Pairing of 34 active spin-½ fermions in an evenly spaced ladder of 10-fold levels: quasi-spin bounds

The model keeps four levels at ε = 0, 1, 2, 3 (in model units), with room for Ω = 5, 5, 5, 5 time-reversed pairs. All 34 spin-½ fermions are paired (seniority 0). With p_j pairs in level j, and S₊ = Σ S_j₊ creating a pair in any state,
H = 2 p₂ + 4 p₃ + 6 p₄ − G S₊S₋, G = 0.8.
Bound the lowest energy E in this sector.

Bounds are rounded outwards (lower ones down, upper ones up), and the terms that go into them to the safe side. Gaps come from the printed numbers, unless stated otherwise.

The levels are quasi-spins 5/2, 5/2, 5/2, 5/2, with S_j₊S_j₋ = p_j(Ω_j − p_j + 1). The Fermi sea p = (5, 5, 5, 2) gives E ≤ 42 − 0.8·(5·1 + 5·1 + 5·1 + 2·4) = 23.6. The total quasi-spin is ≤ 10, so its Casimir gives S₊S₋ ≤ 17·4 = 68 and E ≥ 42 − 0.8·68 = −12.4. The state φ that attains 68 fills each level to 17/20, and has energy (17/20)·60 − 54.4 ≤ −3.40.

Cauchy–Schwarz. Here the hole ordering S₊S₋ = S₋S₊ + 14 does better. With weights w = 0.21, 0.234, 0.265, 0.291 of sum 1, S₋S₊ ≤ Σ S_j₋S_j₊/w_j, so H ≥ Σ f_j(p_j) − 11.2 with convex f_j:
f₁ = −(0.8/0.21)(p + 1)(5 − p), increments −11.43, −3.81, 3.81, 11.43, 19.05
f₂ = 2 p − (0.8/0.234)(p + 1)(5 − p), increments −8.26, −1.42, 5.42, 12.26, 19.09
f₃ = 4 p − (0.8/0.265)(p + 1)(5 − p), increments −5.06, 0.98, 7.02, 13.06, 19.09
f₄ = 6 p − (0.8/0.291)(p + 1)(5 − p), increments −2.25, 3.25, 8.75, 14.25, 19.75
The 17 smallest increments end at 19.05 (next: 19.09) and give p = (5, 4, 4, 4), so E ≥ 0 − 9.095 + 0.905 + 10.254 − 11.2 ≥ −9.14.

Schur complement. The state φ draws 17 of 20 places without replacement, so its energy variance is (17·3/19)·[280/20 − (60/20)²] ≤ 13.422. Orthogonal to φ the quasi-spin is ≤ 9, so S₊S₋ ≤ 16·3 and H ≥ 42 − 0.8·48 = 3.6. The lower root of (−3.4 − E)(3.6 − E) = 13.422 gives E ≥ −4.97.

Two-level pieces. Write H as a sum of three pieces, each with one step of the spectrum and a share of G, so that E is at least the sum of their minima. With q pairs above level k, a piece is tridiagonal in q, for two quasi-spins that Perron–Frobenius makes maximal.
k | piece | quasi-spins | q | lowest ≥
1 | 2 q − 0.216 S₊S₋ | 5/2, 15/2 | 12 to 15 | 10.426
2 | 2 q − 0.288 S₊S₋ | 5, 5 | 7 to 10 | −3.042
3 | 2 q − 0.296 S₊S₋ | 15/2, 5/2 | 2 to 5 | −12.013
Piece 1 has diagonal (12.552, 15.848, 20.008, 25.032) and off-diagonal −0.216·(√195, √224, √135). Shifted by −10.426, its pivots are 2.13, 1.14, 0.436, 0.15 > 0.
Piece 2 has diagonal (3.056, 3.904, 5.904, 9.056) and off-diagonal −0.288·(√240, 18, √240). Shifted by 3.042, its pivots are 6.10, 3.68, 1.65, 0.0071 > 0.
Piece 3 has diagonal (−2.808, −4.952, −5.912, −5.688) and off-diagonal −0.296·(√135, √224, √195). Shifted by 12.013, its pivots are 9.21, 5.78, 2.70, 0.0046 > 0.
Summing all three, E ≥ −4.629.

Barta. No off-diagonal element of H is positive, so E is at least the least local energy Hψ/ψ of any ψ > 0. With the amplitude Π x_j^p_j on each placement of the 17 pairs, Hψ/ψ = Σ 2ε_j p_j − G[17 + (Σ p_j/x_j)(Σ (Ω_j − p_j) x_j)]. For x = 1, 0.8964, 0.7929, 0.6893, the five lowest of the 20 fillings p and the highest are
(5, 5, 2, 5): 48 − 0.8·(17 + 20.354·2.3787) ≥ −4.333
(5, 5, 5, 2): 42 − 0.8·(17 + 19.7854·2.0679) ≥ −4.332
(2, 5, 5, 5): 60 − 0.8·(17 + 21.1376·3) ≥ −4.331
(5, 2, 5, 5): 54 − 0.8·(17 + 20.7909·2.6892) ≥ −4.329
(3, 4, 5, 5): 58 − 0.8·(17 + 21.022·2.8964) ≥ −4.311
(3, 5, 5, 4): 54 − 0.8·(17 + 20.6869·2.6893) ≥ −4.107
So E ≥ −4.333.

The projected BCS state (S₁₊ + 0.89 S₂₊ + 0.79 S₃₊ + 0.69 S₄₊)¹⁷|0⟩/17! has a squared norm of about 2.70, the t¹⁷ coefficient of (1 + t)⁵ (1 + 0.7921 t)⁵ (1 + 0.6241 t)⁵ (1 + 0.4761 t)⁵. It has ⟨p⟩ ≈ 4.48, 4.35, 4.19, 3.98 and, from unrounded values, Σ 2ε_j⟨p_j⟩ ≤ 49.36044 and ⟨S₊S₋⟩ ≥ 66.99279, so E ≤ 49.36044 − 0.8·66.99279 ≤ −4.2337. Barta's least and greatest local energies Hψ/ψ for a converged ψ > 0 (20 components, 10 ms) give −4.2342 ≤ E ≤ −4.2341, with ⟨p⟩ ≈ 4.48, 4.35, 4.19, 3.98. That upper bound is a gain of 27.8341 on the sea, of which this projected state misses 0.0014%.

The column G = 0.8 gives the gap from each lower bound above to −4.2341, as a share of that gain. The other two use their own gains, and retuned, unrounded bounds.
method | G = 0.2 | G = 0.8 | G = 3.2 | time
Casimir | 191% | 29% | 6.5% | <1 ms
Cauchy–Schwarz | 20% | 18% | 14% | 30 ms
Schur | 124% | 2.6% | 0.025% | <1 ms
two-level pieces | 27% | 1.4% | 0.076% | 30 ms
Barta | 8.9% | 0.36% | 0.018% | 20 ms